Classical Heisenberg spins on the half-garnet lattice, with J₁, J₂ and J₄

The infinite half-garnet lattice has sites (3,0,−2), (2,1,0), (−2,3,0), (0,2,1), (1,0,2), (0,−2,3), repeated with periods (4,4,4), (4,−4,4) and (−4,4,4), with metric R² = x² + y² + z². Each site has a classical unit vector S in three dimensions, and H = Σ J Sᵢ·Sⱼ, counting each pair once, with couplings labelled by symmetry class.

class | R² | example | pairs per site
1 | 6 | (2,1,0) to (0,2,1) | 2
2 | 20 | (2,1,0) to (−2,3,0) | 2
4 | 38 | (6,3,0) to (1,0,2) | 4

Bound the ground-state energy per site, E₀, for (J₁, J₂, J₄) = (8, 5, 1), (−4, 2, 1), (6, 3, 1) and (−12, 1, 1).

Decimal bounds are rounded outwards (lower ones down, upper ones up). The field that saturates the spins is rounded up, and gaps come from the printed bounds.

The Luttinger–Tisza method relaxes |S| = 1 on every site to ⟨|S|²⟩ = 1 on average. The energy is then a quadratic form in Fourier modes, so E₀ ≥ min λ(k), where λ is the lowest eigenvalue of Λ = ½ Σ J e^(ik·r), summed over the separations r from one sublattice to another. Here k·r = ux + vy + wz, and the sublattices are those of (0,2,1), (1,0,2), (2,1,0), (0,−2,3), (3,0,−2) and (−2,3,0). The nonzero upper entries are
Λ₁₂ = (1/2)J₁ e^(i(u−2v+w)) + (1/2)J₄(e^(i(5u+2v−3w)) + e^(i(−3u+2v+5w)))
Λ₁₃ = (1/2)J₁ e^(i(2u−v−w)) + (1/2)J₄(e^(i(−2u+3v−5w)) + e^(i(−2u−5v+3w)))
Λ₁₄ = (1/2)J₂(e^(i(4u−2w)) + e^(i(4v+2w)) + e^(i(−4v+2w)) + e^(i(−4u−2w)))
Λ₁₅ = (1/2)J₁ e^(i(−u+2v+w)) + (1/2)J₄(e^(i(3u−2v+5w)) + e^(i(−5u−2v−3w)))
Λ₁₆ = (1/2)J₁ e^(i(−2u+v−w)) + (1/2)J₄(e^(i(2u+5v+3w)) + e^(i(2u−3v−5w)))
Λ₂₃ = (1/2)J₁ e^(i(u+v−2w)) + (1/2)J₄(e^(i(5u−3v+2w)) + e^(i(−3u+5v+2w)))
Λ₂₄ = (1/2)J₁ e^(i(−u−2v+w)) + (1/2)J₄(e^(i(3u+2v+5w)) + e^(i(−5u+2v−3w)))
Λ₂₅ = (1/2)J₂(e^(i(2u+4w)) + e^(i(2u−4w)) + e^(i(−2u+4v)) + e^(i(−2u−4v)))
Λ₂₆ = (1/2)J₁ e^(i(u−v+2w)) + (1/2)J₄(e^(i(5u+3v−2w)) + e^(i(−3u−5v−2w)))
Λ₃₄ = (1/2)J₁ e^(i(2u+v−w)) + (1/2)J₄(e^(i(−2u+5v+3w)) + e^(i(−2u−3v−5w)))
Λ₃₅ = (1/2)J₁ e^(i(u−v−2w)) + (1/2)J₄(e^(i(5u+3v+2w)) + e^(i(−3u−5v+2w)))
Λ₃₆ = (1/2)J₂(e^(i(4u+2v)) + e^(i(−2v+4w)) + e^(i(−2v−4w)) + e^(i(−4u+2v)))
Λ₄₅ = (1/2)J₁ e^(i(−u−2v−w)) + (1/2)J₄(e^(i(3u+2v−5w)) + e^(i(−5u+2v+3w)))
Λ₄₆ = (1/2)J₁ e^(i(2u+v+w)) + (1/2)J₄(e^(i(−2u+5v−3w)) + e^(i(−2u−3v+5w)))
Λ₅₆ = (1/2)J₁ e^(i(−u−v−2w)) + (1/2)J₄(e^(i(3u−5v+2w)) + e^(i(−5u+3v+2w)))

Symmetric points of the zone, with some exact eigenvalues, are:
k₁ = (0°, 0°, 0°): −2J₂ (×3), 2J₂ − J₁ − 2J₄ (×2), 2J₁ + 2J₂ + 4J₄
k₂ = (45°, 0°, 0°): J₁ − 2J₄ (×3), 2J₄ − J₁ (×3)
k₃ = (22.5°, 22.5°, 0°): J₂ − J₁, 2J₄ − J₂, and four more
k₄ = (22.5°, 22.5°, 22.5°): −J₁ − 2J₄ (×2), and four more

For (8, 5, 1), in terms of each class's mean C = ⟨Sᵢ·Sⱼ⟩, the energy per site is E = 16C₁ + 10C₂ + 4C₄ ≥ −30. A squared sum of the spins a, b, c, … of a cluster is never negative, and averaging it over the cluster's symmetry images constrains these means. Brackets give the classes of its pairs. Elaborate squares can do better than simple ones, but are listed only where they match the best bound from λ.
On the triangle a (2,1,0), b (−2,3,0), c (0,2,1) [ac, bc in class 1; ab in 2], L₁ = ⟨|a + b + c|²⟩ = 3 + 4C₁ + 2C₂ ≥ 0.
On the triangle a (2,1,0), b (6,3,0), c (1,0,2) [ac in 1; ab in 2; bc in 4], L₂ = ⟨|a + b + c|²⟩ = 3 + 2C₁ + 2C₂ + 2C₄ ≥ 0. So E + 15 = 3L₁ + 2L₂ ≥ 0.
In floating point, λ = −10, −6, −12.2321, −10 at the symmetric points. The least found is −12.2321, at k₃. A grid of N steps along each reciprocal period misses at most B(2π/N)²/8, where B sums bounds on Λ's second derivatives in those phases. With B = 279/16, the grids N = 8, 64, 8192 (refined only where needed, in interval arithmetic) each have the least λ = −12.2321, and so prove E₀ ≥ −13.6, −12.254, −12.2322, in 10 s. The eigenvector at (22.5°, 22.5°, 0°) would need |S|² = (0, 1.05, 1.05, 1.80, 1.05, 1.05) on the sublattices.
Coplanar spins at azimuth k·r + φ on the site at r (one φ for each sublattice), with k = (−9.7°, 9.7°, −9.7°), φ = (0°, −120°, −60°, 180°, 60°, 120°), all at polar angle 90° (as whenever none is given), have C = (−0.26611, −0.73509, −0.00523) and E ≤ −11.6295. Coplanar spins, optimized in the 24-site cell with periods (0,8,0), (8,0,8), (8,0,−8) (directions not listed), have C = (−0.471405, −1/3, −1/3) and E ≤ −12.2091. So −12.2322 ≤ E₀ ≤ −12.2091. Relative to the size of the upper bound, the gaps were 146% (bonds), 23% (squares) and 0.19% (Luttinger–Tisza). The lower bound used only ⟨|S|²⟩ = 1, so it holds for every mode. The uniform mode has eigenvalue 30, so at magnetization M, E ≥ −12.2322 + 42.2322M², and a field h ≥ 84.47, which adds −hM, saturates the spins.

For (−4, 2, 1), E = −8C₁ + 4C₂ + 4C₄ ≥ −16.
On the sites of L₁, L₃ = ⟨|a + b − c|²⟩ = 3 − 4C₁ + 2C₂ ≥ 0.
On (3,0,−2), (−2,3,0), (0,−2,3) [all pairs in class 4], ⟨|a + b + c|²⟩ = 3 + 6C₄, so L₄ = 1 + 2C₄ ≥ 0. So E + 8 = 2L₃ + 2L₄ ≥ 0.
Here λ = −4, −6, −6.4721, −6.1962 at the symmetric points. The least found is −6.9464, at k = (13.4°, 13.4°, 13.4°). With B = 153/16, the grids N = 8, 64, 8192 have the least λ = −6.8649, −6.9453, −6.9464, and so prove E₀ ≥ −7.61, −6.957, −6.9465, in 5 s. The eigenvector there would need |S|² = (0.77, 0.77, 0.77, 1.23, 1.23, 1.23) on the sublattices.
Coplanar spins with k = (12.6°, −12.6°, 12.6°), φ = (0°, −120°, −60°, 180°, 60°, 120°) have C = (0.37272, −0.57676, −0.37934) and E ≤ −6.8061. So −6.9465 ≤ E₀ ≤ −6.8061. The gaps were 135% (bonds), 18% (squares) and 2.1% (Luttinger–Tisza).

For (6, 3, 1), E = 12C₁ + 6C₂ + 4C₄ ≥ −22. Better, E + 11 = 3L₁ + 2L₄ ≥ 0.
Here λ = −6, −4, −9, −8 at the symmetric points. The least found is −9.0011, at k = (22.5°, 22.5°, 3.4°). With B = 51/4, the grids N = 8, 64, 8192 have the least λ = −9, −9.0010, −9.001096, and so prove E₀ ≥ −9.99, −9.017, −9.0011, in 10 s. The eigenvector there would need |S|² in about the ratio 0 : 0.56 : 0.56 : 1 : 0.56 : 0.56 on the sublattices.
Coplanar spins with k = (29.6°, 29.6°, 15.4°), φ = (0°, 105°, −105°, 0°, −165°, 165°) have C = (−0.3819, −0.4085, −0.2330) and E ≤ −7.9658. Noncoplanar spins with k = (22.5°, 22.5°, −4°), φ = (0°, 59.7°, 180°, −60.1°, −165.3°, 45°) and polar angles (180°, 82.9°, 82.9°, 71.4°, 82.9°, 82.9°) have C = (−0.3419, −0.4117, −0.3544) and E ≤ −7.9906. Coplanar spins, optimized in the 24-site cell with periods (0,8,0), (8,0,8), (8,0,−8) (directions not listed), have C = (−0.4714, −1/3, −1/3) and E ≤ −8.9901. So −9.0011 ≤ E₀ ≤ −8.9901. The gaps were 145% (bonds), 22% (squares) and 0.12% (Luttinger–Tisza).

For (−12, 1, 1), E = −24C₁ + 2C₂ + 4C₄ ≥ −30.
On the sites of L₂, ⟨|2a − b − c|²⟩ = 6 − 4C₁ − 4C₂ + 2C₄, so L₅ = 3 − 2C₁ − 2C₂ + C₄ ≥ 0.
On the sites of L₁, ⟨|2c − a − b|²⟩ = 6 − 8C₁ + 2C₂, so L₆ = 3 − 4C₁ + C₂ ≥ 0.
On a (3,0,−2), b (2,1,0), c (−2,3,0), d (0,2,1), e (1,0,2) [ab, bd, be, cd, de in 1; ae, bc in 2; ad, ce in a further class 3, with R² = 22; ac in 4], L₇ = ⟨|a − b + c − d + e|²⟩ = 5 − 6C₁ + 2C₄ ≥ 0. So E + 138/7 = (4/7)L₅ + (22/7)L₆ + (12/7)L₇ ≥ 0.
Here λ = −18, −14, −18.7004, −17.1244 at the symmetric points. The least found is −18.7004, at k₃. With B = 237/16, the grids N = 8, 64, 8192 each have the least λ = −18.70038, and so prove E₀ ≥ −19.9, −18.719, −18.7004, in 20 s. The eigenvector at (22.5°, 22.5°, 0°) would need |S|² = (1.7500, 1.0625, 1.0625, 0, 1.0625, 1.0625) on the sublattices.
Coplanar spins with k = (45°, 26°, 0°), φ = (0°, 45°, −45°, 180°, −45°, 45°) have C = (0.893016, 0.676644, 0.415165) and E ≤ −18.4184. Coplanar spins, optimized in the 24-site cell with periods (0,8,0), (8,0,8), (8,0,−8) (directions not listed), have C = (0.80474, 1/3, 0) and E ≤ −18.6470. So −18.7004 ≤ E₀ ≤ −18.6470. The gaps were 61% (bonds), 5.7% (squares) and 0.29% (Luttinger–Tisza).